Three different atoms in a one-dimensional trap

Atoms A, B and C of masses 3, 2 and 6 move on a continuous line, each in a harmonic trap with ħ = ω = 1. Pairs repel by gδ(x − x′), with g(AB) = 3, g(AC) = 10 and g(BC) = 1. E is the lowest level of even parity of the internal motion, without the centre of mass's ½.

Bounds are rounded outwards (lower ones down, upper ones up). Gaps come from the printed numbers.

In mass-scaled coordinates this is a plane oscillator, where a pair of reduced mass μ makes a δ line of strength γ = g√μ: 3√(6/5) = 3.2863 for AB, 10√2 = 14.142 for AC and 1√(3/2) = 1.2247 for BC. Each ordering fills a wedge of angle φ, with cos²φ = (6/5) × 2/3² = 4/15 (58.91°) for BAC, cos²φ = (6/5) × (3/2)/2² = 9/20 (47.87°) for ABC and cos²φ = 2 × (3/2)/6² = 1/12 (73.22°) for ACB. Free levels are 1, 3, 3, 3, 5, 5, 5, 5, …, and hard cores on all three pairs give 1 + 180°/73.22° in ACB, so 1 ≤ E ≤ 3.459.

In the free state with (0, 0) quanta along and across AB, √π V = 3.2863 + 14.142 + 1.2247 ≈ 18.653, so first order estimates 1 + 18.653/√π = 11.524, beyond even the hard-core value.

Weinstein weakens each line by letting it act on only n Hermite modes. With G their free resolvent, each negative eigenvalue of 1/γ + G(ε) is a level lifted above ε. Take ε = 2.34 and the mode exp(−x²/2), which leaves 1.84 for the motion across. On one line G = Γ(−0.67)/2Γ(−0.17) = 0.30336. Between lines √π G = Σⱼ C(2j, j) 4⁻ʲ cos²ʲφ/(2j + 1 − ε):
AB and AC: −1/1.34 + (2/15)/0.66 + (2/75)/2.66 + (4/675)/4.66 + (14/10125)/6.66 + …, so the whole series gives G = −0.30054
AB and BC: −1/1.34 + (9/40)/0.66 + (243/3200)/2.66 + (729/25600)/4.66 + 0.0112/6.66 + …, so G = −0.20775
AC and BC: −1/1.34 + (1/24)/0.66 + (1/384)/2.66 + (5/27648)/4.66 + 1.32×10⁻⁵/6.66 + …, so G = −0.38484.
On AB, AC and BC, 1/γ + G = [[0.30429 + 0.30336, −0.30054, −0.20775], [−0.30054, 0.07071 + 0.30336, −0.38484], [−0.20775, −0.38484, 0.81650 + 0.30336]], with eigenvalues −0.00076, 0.810 and 1.29. Of one free level under 2.34, none can stay, so E ≥ 2.34. At 2.39, [[0.660, −0.276, −0.176], [−0.276, 0.427, −0.367], [−0.176, −0.367, 1.172]] lifts zero of one, too few.

Rayleigh–Ritz with polynomials in each wedge's polar coordinates gives upper bounds. Gaps are relative to the shift from 1, about 1.86.
n | trial functions | lower | upper | gap | time
1 | 7 | 2.34 | 3.06 | 39% | 0.12 s
2 | 19 | 2.825 | 2.863 | 2.0% | 0.14 s
4 | 61 | 2.8551 | 2.8599 | 0.26% | 0.17 s
8 | 127 | 2.8587 | 2.8599 | 0.065% | 0.25 s
16 | 271 | 2.85952 | 2.85982 | 0.016% | 0.49 s
32 | 433 | 2.859727 | 2.859817 | 0.0048% | 1.2 s
So 2.859727 ≤ E ≤ 2.859817. Eight modes give 2.307 without AB (whose trial ⟨V⟩ is 0.086), 1.991 without AC (whose trial ⟨V⟩ is 0.055) and 2.338 without BC (whose trial ⟨V⟩ is 0.314).

The same methods enclose the other low levels of this symmetry.
level | free | bounds (lower at n = 8) | all cores hard
second | 3 | [3.649933, 3.650024] | 1 + 180°/58.91° ≈ 4.056 in BAC
third | 3 | [4.077266, 4.077296] | 1 + 180°/47.87° ≈ 4.760 in ABC
fourth | 3 | [4.7758, 4.7796] | 3 + 180°/73.22° ≈ 5.458 in ACB
fifth | 5 | [5.475890, 5.475925] | 1 + 360°/73.22° ≈ 5.917 in ACB
sixth | 5 | [5.60127, 5.60152] | 3 + 180°/58.91° ≈ 6.056 in BAC

Scaling all couplings:
g(AB), g(AC), g(BC) | lower at n = 16 | upper
0.3, 1, 0.1 | 1.697296 | 1.697378
1.5, 5, 0.5 | 2.51646 | 2.51682
6, 20, 2 | 3.12826 | 3.12844
30, 100, 10 | 3.392254 | 3.392293